A ferromagnet with one antiferromagnetic bond on a graph of six sites and nine bonds

For spins ½, Dᵢⱼ = 1/4 − Sᵢ·Sⱼ projects a pair on its singlet. Up to which K is the polarized state, of energy 0, a ground state?
  (a) H = D₁₃ + D₂₄ + 2D₂₅ + 2D₂₆ + D₃₄ + 2D₃₅ + 2D₃₆ + 2D₅₆ − K·D₁₂
  (b) H = D₁₂ + D₁₃ + D₂₅ + D₂₆ + D₃₄ + D₃₅ + D₃₆ + D₅₆ − K·D₂₄
  (c) H = D₁₃ + D₂₄ + 3D₂₅ + 3D₂₆ + D₃₄ + 3D₃₅ + 3D₃₆ + 3D₅₆ − K·D₁₂
  (d) H = 2D₁₃ + 2D₂₄ + D₂₅ + D₂₆ + 2D₃₄ + D₃₅ + D₃₆ + D₅₆ − K·D₁₂

Bounds are rounded outwards (lower ones down, upper ones up).

(a) By the octopus inequality of Caputo, Liggett and Richthammer, a star of positive couplings obeys Σᵢ JᵢDₖᵢ ≥ Σ JᵢJⱼDᵢⱼ/ΣJ, summed over the pairs of its ends, just as a star of conductances equals a mesh. Remove sites 4, 5, 6 and 3 in turn:
  D₂₄ + D₃₄ ≥ (1/2)D₂₃
  2D₂₅ + 2D₃₅ + 2D₅₆ ≥ (2/3)D₂₃ + (2/3)D₂₆ + (2/3)D₃₆, making (7/6)D₂₃, (8/3)D₂₆ and (8/3)D₃₆
  (8/3)D₂₆ + (8/3)D₃₆ ≥ (4/3)D₂₃, making (5/2)D₂₃
  D₁₃ + (5/2)D₂₃ ≥ (5/7)D₁₂
So H ≥ (5/7 − K)D₁₂, whatever the number of flipped spins.

One flipped spin with amplitudes cᵢ has 2⟨ψ|Dᵢⱼ|ψ⟩ = (cᵢ − cⱼ)². Take the network's voltages, in reverse order: c₁ = 7, c₂ = 0,
  c₃ = (2c₁ + 5c₂)/7 = 2
  c₆ = (c₂ + c₃)/2 = 1
  c₅ = (c₂ + c₃ + c₆)/3 = 1
  c₄ = (c₂ + c₃)/2 = 1
Then 2⟨ψ|H|ψ⟩ = 5² + 1² + 2·1² + 2·1² + 1² + 2·1² + 2·1² − 7²K = 35 − 49K. The threshold is exactly K = 5/7 ≈ 0.7143.

Subtracting the mean of c leaves this unchanged, and makes the squared norm 56 − 12²/6 = 32. At K = 1, then, the ground-state energy is at least 5/7 − 1 = −2/7 ≥ −0.2858 and at most (35 − 49)/(2·32) = −7/32 ≤ −0.2187. Numerically (uncertified) it is −0.223.

(b) Remove sites 1, 5, 6 and 3 in turn:
  D₁₂ + D₁₃ ≥ (1/2)D₂₃
  D₂₅ + D₃₅ + D₅₆ ≥ (1/3)D₂₃ + (1/3)D₂₆ + (1/3)D₃₆, making (5/6)D₂₃, (4/3)D₂₆ and (4/3)D₃₆
  (4/3)D₂₆ + (4/3)D₃₆ ≥ (2/3)D₂₃, making (3/2)D₂₃
  (3/2)D₂₃ + D₃₄ ≥ (3/5)D₂₄
So H ≥ (3/5 − K)D₂₄.

The voltages are c₂ = 5, c₄ = 0,
  c₃ = (2c₄ + 3c₂)/5 = 3
  c₆ = (c₂ + c₃)/2 = 4
  c₅ = (c₂ + c₃ + c₆)/3 = 4
  c₁ = (c₂ + c₃)/2 = 4
Then 2⟨ψ|H|ψ⟩ = 1² + 1² + 1² + 1² + 3² + 1² + 1² − 5²K = 15 − 25K. The threshold is exactly K = 3/5 = 0.6.

The squared norm becomes 82 − 20²/6 = 46/3. At K = 1, then, the ground-state energy is at least 3/5 − 1 = −2/5 = −0.4 and at most (15 − 25)/(2·(46/3)) = −15/46 ≤ −0.3260. Numerically it is −0.336.

(c) Remove sites 4, 5, 6 and 3 in turn:
  D₂₄ + D₃₄ ≥ (1/2)D₂₃
  3D₂₅ + 3D₃₅ + 3D₅₆ ≥ D₂₃ + D₂₆ + D₃₆, making (3/2)D₂₃, 4D₂₆ and 4D₃₆
  4D₂₆ + 4D₃₆ ≥ 2D₂₃, making (7/2)D₂₃
  D₁₃ + (7/2)D₂₃ ≥ (7/9)D₁₂
So H ≥ (7/9 − K)D₁₂.

The voltages are c₁ = 9, c₂ = 0,
  c₃ = (2c₁ + 7c₂)/9 = 2
  c₆ = (c₂ + c₃)/2 = 1
  c₅ = (c₂ + c₃ + c₆)/3 = 1
  c₄ = (c₂ + c₃)/2 = 1
Then 2⟨ψ|H|ψ⟩ = 7² + 1² + 3·1² + 3·1² + 1² + 3·1² + 3·1² − 9²K = 63 − 81K. The threshold is exactly K = 7/9 ≈ 0.7778.

The squared norm becomes 88 − 14²/6 = 166/3. At K = 1, then, the ground-state energy is at least 7/9 − 1 = −2/9 ≥ −0.2223 and at most (63 − 81)/(2·(166/3)) = −27/166 ≤ −0.1626. Numerically it is −0.165.

(d) Remove sites 4, 5, 6 and 3 in turn:
  2D₂₄ + 2D₃₄ ≥ D₂₃
  D₂₅ + D₃₅ + D₅₆ ≥ (1/3)D₂₃ + (1/3)D₂₆ + (1/3)D₃₆, making (4/3)D₂₃, (4/3)D₂₆ and (4/3)D₃₆
  (4/3)D₂₆ + (4/3)D₃₆ ≥ (2/3)D₂₃, making 2D₂₃
  2D₁₃ + 2D₂₃ ≥ D₁₂
So H ≥ (1 − K)D₁₂.

The voltages are c₁ = 4, c₂ = 0,
  c₃ = (c₁ + c₂)/2 = 2
  c₆ = (c₂ + c₃)/2 = 1
  c₅ = (c₂ + c₃ + c₆)/3 = 1
  c₄ = (c₂ + c₃)/2 = 1
Then 2⟨ψ|H|ψ⟩ = 2·2² + 2·1² + 1² + 1² + 2·1² + 1² + 1² − 4²K = 16 − 16K. The threshold is exactly K = 1.

The squared norm becomes 23 − 9²/6 = 19/2. At K = 2, then, the ground-state energy is at least 1 − 2 = −1 and at most (16 − 32)/(2·(19/2)) = −16/19 ≤ −0.8421. Numerically it is −0.879.